Heisenberg triangular-lattice fragment of five spins with a uniform cavity mode

With Pauli matrices X, Y, Z, and no cut-off on the quanta, whose energy is the unit,
H = h + a†a + gV(a + a†), g = 0.2,
h = X₁ + X₂ + X₃ + X₄ + X₅ + 0.25(X₁X₂ + Y₁Y₂ + Z₁Z₂ + X₂X₃ + Y₂Y₃ + Z₂Z₃ + X₂X₅ + Y₂Y₅ + Z₂Z₅ + X₃X₄ + Y₃Y₄ + Z₃Z₄ + X₃X₅ + Y₃Y₅ + Z₃Z₅ + X₄X₅ + Y₄Y₅ + Z₄Z₅),
V = Z₁ + Z₂ + Z₃ + Z₄ + Z₅.
Enclose the lowest energy E.

Bounds are rounded outwards (lower ones down, upper ones up). Gaps come from the printed numbers.

h has the lowest level −3.7406. With |A|² = A†A, dropping |a + gV|² leaves h − 0.04V² ≥ −3.866, where
V² = 5 + 2(Z₁Z₂ + Z₁Z₃ + Z₁Z₄ + Z₁Z₅ + Z₂Z₃ + Z₂Z₄ + Z₂Z₅ + Z₃Z₄ + Z₃Z₅ + Z₄Z₅).
The bound ignores the commutators
C = [h, V] = −2i(Y₁ + Y₂ + Y₃ + Y₄ + Y₅),
D = [V, C] = −4(X₁ + X₂ + X₃ + X₄ + X₅),
C†C = 20 + 8(Y₁Y₂ + Y₁Y₃ + Y₁Y₄ + Y₁Y₅ + Y₂Y₃ + Y₂Y₄ + Y₂Y₅ + Y₃Y₄ + Y₃Y₅ + Y₄Y₅).

Eigenstates have ⟨[H, Va]⟩ = ⟨(C − V)a − gV²⟩ = 0. Adding cg times this and its adjoint turns the square into |a + g(1 − c)V − gcC|², and leaves h − g²[(1 + c²)V² − c(1 − c)D + c²C†C]. Its lowest level, a lower bound on E for any c, is at least −3.818 at c = 0.15, −3.812 at 0.2, −3.812 at 0.25, −3.817 at 0.3 and −3.843 at 0.4 (near the best of eleven values tried, 20 ms in all). For c = 0.25 the operator is
h − 0.0425V² + 0.0075D − 0.0025C†C = −0.2625 + 0.97(X₁ + X₂ + X₃ + X₄ + X₅) + 0.25(X₁X₂ + X₂X₃ + X₂X₅ + X₃X₄ + X₃X₅ + X₄X₅) + 0.23(Y₁Y₂ + Y₂Y₃ + Y₂Y₅ + Y₃Y₄ + Y₃Y₅ + Y₄Y₅) + 0.165(Z₁Z₂ + Z₂Z₃ + Z₂Z₅ + Z₃Z₄ + Z₃Z₅ + Z₄Z₅) − 0.02(Y₁Y₃ + Y₁Y₄ + Y₁Y₅ + Y₂Y₄) − 0.085(Z₁Z₃ + Z₁Z₄ + Z₁Z₅ + Z₂Z₄).

The adiabatic bound works with the coordinate q = (a + a†)/2 instead. The zero-point energy of an oscillator of frequency κ gives a†a ≥ (1 − κ²)q² − (1 − κ)/2, and what is left can be minimized at each q. The lowest level of h + 0.4qV is concave in q, so it lies above its chords, and its slope is at most 2 in size. At q = 0, ±0.2, …, ±1.2 it is at least −3.741, −3.751, −3.779, −3.826, −3.891, −3.972, −4.069. With κ = 0.7 the worst piece is −3.741 − 0.05q + 0.51q² − 0.15, at q ≈ 0.049, so E ≥ −3.893. A finer and wider grid gives −3.831 at κ = 0.82, and a coherent state at q = 0 gives E ≤ −3.740.

Ritz gives −3.7805 with 1 quantum, −3.78297 with 2 and −3.7831267 with 4. From below, E ≥ x if every 32×32 pivot Fₙ = h + n − x − (n + 1)g²VFₙ₊₁⁻¹V is positive, where a completed square shows Fₙ ≥ n/2 for large n. With that and Ritz at 16 quanta, E is in [−3.7831271, −3.7831270] (60 ms). Relative to the shift from h's level (≈ 0.0425) the gaps are 195% (square), 68% (commutator) and 113% (adiabatic).

uncertified means | h | V² | D | C†C
lowest level at c = 0 | −3.74 | 3.25 | 11.98 | 11.02
at c = 0.25 | −3.74 | 3.22 | 11.98 | 11.17
Ritz state, with ⟨a†a⟩ ≈ 0.017 | −3.71 | 3.15 | 11.88 | 11.89

As g varies, with the lower bounds on the left:
g | square | commutator (c) | adiabatic (κ) | E | coherent state
0.05 | −3.749 | −3.745 (0.2) | −3.746 (0.99) | [−3.744, −3.743] | −3.740
0.1 | −3.771 | −3.758 (0.2) | −3.761 (0.96) | [−3.751, −3.750] | −3.740
0.15 | −3.810 | −3.780 (0.25) | −3.791 (0.9) | [−3.764, −3.763] | −3.740
0.2 | −3.866 | −3.812 (0.25) | −3.831 (0.82) | [−3.784, −3.783] | −3.740
0.3 | −4.060 | −3.913 (0.25) | −3.966 (0.55) | [−3.846, −3.845] | −3.740
0.4 | −4.751 | −4.456 (0.2) | −4.538 (0.1) | [−4.195, −4.194] | −4.061